Five quantum particles joined as a network of 6 bonds: bounds from springs

Five distinguishable particles of mass 1, except that numbers 4 and 5 have mass 2, move in the three-dimensional continuum at zero total momentum. They are bonded along 12, 23, 24, 25, 34, 35, and H = Σpᵢ²/2mᵢ + Σ_bonds v(r), with ħ = 1. Bound the ground-state energy E for v = −1/r and v = r³.

Bounds are rounded outwards (lower ones down, upper ones up), and the constants in their formulas in the safe direction. Percentages come from the printed numbers.

If the kinetic energy is at least Σap², with each p conjugate to its bond, then E is at least the sum of the lowest levels e(a) of ap² + v. The naive split divides each particle's 1/2m equally among its bonds. Any springs kr²/2 on the bonds give a split that wastes nothing: if their ground state has ⟨r²⟩ = (3/2)D on a bond, then a = kD²/2 and p = Σₗ⟨rₗ·r⟩pₗ/⟨r²⟩ (optimized Hall–Post). In the tables D, a and e are rounded down in turn, and sums count each bond of a row. For k = 1 the normal modes' z = ω² solve (z − 1)(z³ − 9z² + 23z − 14) = 0, and are 0.885, 1, 3.25, 4.86, so Σω = ΣD ≈ 5.95.
bonds | naive a | D | a
12 | 1/2 + 1/8 = 5/8 | 1.300713 | 0.845927
23 | 1/8 + 1/6 = 7/24 | 0.975374 | 0.475677
24, 25 | 1/8 + 1/8 = 1/4 | 0.903888 | 0.408506
34, 35 | 1/6 + 1/8 = 7/24 | 0.932782 | 0.435041

For v = −1/r, scaling gives e(a) = −0.25/a. The best springs obey k ∝ 1/D^(3/2), solved by iteration (0.04 s) and rounded.
bond | naive e | e at k = 1 | tuned k | D | a | e
12 | −0.4000 | −0.2956 | 0.2 | 2.7313 | 0.7459 | −0.3352
23 | −0.8572 | −0.5256 | 0.86 | 1.0325 | 0.4584 | −0.5454
24 (×2) | −1.0000 | −0.6120 | 1 | 0.9347 | 0.4368 | −0.5724
34 (×2) | −0.8572 | −0.5747 | 0.97 | 0.9522 | 0.4397 | −0.5686
Summing over bonds gives E ≥ −4.9716 (naive), −3.1946 (k = 1) and −3.1626 (tuned k). Parabolas α + 0.132 kr²/2 that touch v lie above it, so envelope theory gives Σα + (3/2)Σω ≤ −4.2124 + 7.7264 × √0.132, and E ≤ −1.4052. A Gaussian with variances sD has ⟨H⟩ ≤ 1.9316/s − 4.5538/√s, so E ≤ −2.6839 at s = 0.72. Write it as exp(−ρ²/4s). Any function of this hyperradius ρ sees at most −0.64387∇² − 14.764/ρ in 12 dimensions, the operator that reproduces those terms, so E ≤ −2.7978. A sum of 50 Gaussians reaches −2.9678 (5.6 s).
Thus −3.1626 ≤ E ≤ −2.9678. Relative to the best upper bound, the three splits fall short by 68%, 7.6% and 6.6%, and the envelope misses by 53%. Tuning the springs closes 14% of the gap left at k = 1.

For v = r³, scaling gives e(a) ≥ 3.45056 a^(3/5). The best springs obey k ∝ √D, solved by iteration (0.04 s) and rounded.
bond | naive e | e at k = 1 | tuned k | D | a | e
12 | 2.602 | 3.12096 | 1 | 1.307593 | 0.854899 | 3.14078
23 | 1.647 | 2.20941 | 0.89 | 1.038997 | 0.480384 | 2.22250
24 (×2) | 1.501 | 2.01654 | 0.86 | 0.968722 | 0.403521 | 2.00174
34 (×2) | 1.647 | 2.09414 | 0.87 | 0.999547 | 0.434605 | 2.09289
Summing over bonds gives E ≥ 10.545 (naive), 13.55173 (k = 1) and 13.55254 (tuned k). Parabolas α + 3.16 kr²/2 that touch v lie below it, so envelope theory gives Σα + (3/2)Σω ≥ −2.510 + 8.456 × √3.16, and E ≥ 12.521. A Gaussian with variances sD has ⟨H⟩ ≤ 2.1142/s + 41.234 s^(3/2), so E ≤ 13.599 at s = 0.259. Functions of its hyperradius see at most −0.70474∇² + 0.93489 ρ³ in 12 dimensions, so E ≤ 13.582. A sum of 50 Gaussians reaches 13.566 (2.5 s).
Thus 13.55254 ≤ E ≤ 13.566. Relative to the best upper bound, the three splits fall short by 22%, 0.11% and 0.099%, and the envelope misses by 7.7%. Tuning the springs closes 6% of the gap left at k = 1.